Lower bounds from smaller clusters, for charges (+3, +3, −2, −2) of masses (2, 2, 2, 1) in a plane

Four point charges move in a continuous plane, with H = Σ pᵢ²/2mᵢ + Σᵢ<ⱼ qᵢqⱼ/rᵢⱼ and ħ = 1. Particles 1 to 4 have charges +3, +3, −2, −2 and masses 2, 2, 2, 1. E is the bottom of the spectrum, at zero total momentum, with identical particles symmetric in space. Labels such as 13 name groups of particles. Bound E by splitting H.

Bounds are rounded outwards (lower ones down, upper ones up). Gaps, and percentages of them, come from the printed numbers.

If H is split into pieces, E is at least the sum of their ground energies. An attraction −g/r with kinetic energy νk²/2, where the momentum k is conjugate to the separation, has the ground energy −2g²/ν. An isolated pair has ν = 1/mᵢ + 1/mⱼ:
attracting pairs | g | ν | energy alone
13, 23 | 6 | 1 | −72
14, 24 | 6 | 1.5 | −48

Drop the repulsions (12, 34) and divide each particle's kinetic energy equally among its attractions. Rounded down, the pairs get ν₁₃ = ν₂₃ = 0.5; ν₁₄ = ν₂₄ = 0.75, so E ≥ −2[2 × 36/0.5 + 2 × 36/0.75] = −480.00. Better, particle 1 gives 0.75 to 13 and 0.25 to 14; 2 gives 0.75 to 23 and 0.25 to 24; 3 gives 0.5 to 13 and 0.5 to 23; 4 gives 0.5 to 14 and 0.5 to 24. Then ν₁₃ = ν₁₄ = ν₂₃ = ν₂₄ = 0.625, and E ≥ −2[4 × 36/0.625] = −460.80.

At zero total momentum p₁ can be eliminated, and any combination Σcₙpₙ with cⱼ − cᵢ = 1 (and c₁ = 0) is conjugate to the separation of i and j. A semidefinite program picks
k₁₃ = 0.64p₂ + p₃ + 0.44p₄, ν₁₃ = 0.794
k₁₄ = 0.42p₂ + 0.29p₃ + p₄, ν₁₄ = 0.979
k₂₃ = −0.64p₂ + 0.36p₃ − 0.2p₄, ν₂₃ = 0.794
k₂₄ = −0.42p₂ − 0.13p₃ + 0.58p₄, ν₂₄ = 0.979
To three decimals, Σνk² is 0.996p₂² + 0.996p₃² + 1.494p₄² + 0.996p₂·p₃ + 0.996p₂·p₄ + 1.005p₃·p₄, and twice the kinetic energy is p₂² + p₃² + 1.5p₄² + p₂·p₃ + p₂·p₄ + p₃·p₄. Unrounded, the latter minus the former is positive semidefinite. So E ≥ −2[2 × 36/0.794 + 2 × 36/0.979] ≥ −328.45.

A triple can also keep part of a repulsion. Each takes a positive part of the kinetic form, which fixes its three ν (rounded here, with their shares of the isolated values; the rest of each is spent in triples that lack that pair). Its energy is at least inf (hφ)/φ for its Hamiltonian h and any φ > 0 (Barta). Here log φ is a polynomial of 255 terms in compactified distances, and Bernstein expansions verify the infimum. With optimized shares:
134 (and likewise 234): potential −1.44/r₁₃ − 2.4/r₁₄ + 2/r₃₄, with ν₁₃ = 0.2557 (26%), ν₁₄ = 0.5240 (35%), ν₃₄ = 0.1029 (6.9%). Its pair 14 alone would have −21.98, and the triple is above −22.713.
123: potential −4.56/r₁₃ − 4.56/r₂₃ + 5.49/r₁₂, with ν₁₃ = 0.7084 (71%), ν₂₃ = 0.7084 (71%), ν₁₂ = 0.2737 (27%). Its pair 13 alone would have −58.71, and the triple is above −62.260.
124: potential −3.6/r₁₄ − 3.6/r₂₄ + 3.51/r₁₂, with ν₁₄ = 0.8550 (57%), ν₂₄ = 0.8550 (57%), ν₁₂ = 0.0955 (9.6%). Its pair 14 alone would have −30.32, and the triple is above −38.543.
So E ≥ −2 × 22.713 − 62.260 − 38.543 ≥ −146.23.

From above, 200 correlated Gaussians give E ≤ −125.21, in ball arithmetic. Relative to that energy:
pieces | E ≥ | gap | seconds
pairs, equal shares | −480.00 | 283% | –
pairs, tuned shares | −460.80 | 268% | –
pairs, mixed momenta | −328.45 | 162% | 0.02
triples | −146.23 | 17% | 180
Thus −146.23 ≤ E ≤ −125.21, from the row for triples. Triples close 90% of the gap that pairs leave.

The rest is uncertified. The triples' own trial energies add up to −144.44, so up to about 8.5% of their gap comes from bounding them, and the rest from the splitting. With the repulsions dropped, the best triples would give about −314. In the Gaussian state the repulsion is 61.8 (12) and 33.3 (34), or 47% of the pairs' gap of 203.24. Each triple's mean in that state exceeds its bound. The last column is the loss, relative to |E|, of the best splitting without that triple and its copies.
triple | mean | excess, over all copies | loss without it
134 (×2) | −16.848 | 11.730 | 28%
123 | −57.954 | 4.306 | 34%
124 | −33.566 | 4.977 | 21%

The relaxations' optimal ⟨1/r⟩, beside the Gaussian state's:
pairs | coupling | pairs' optimum | triples' optimum | Gaussians
12 | +9 | dropped | 6.5 | 6.87
13, 23 | −6 | 30.2 | 17 | 16.4
14, 24 | −6 | 24.5 | 14 | 12.4
34 | +4 | dropped | 6.8 | 8.33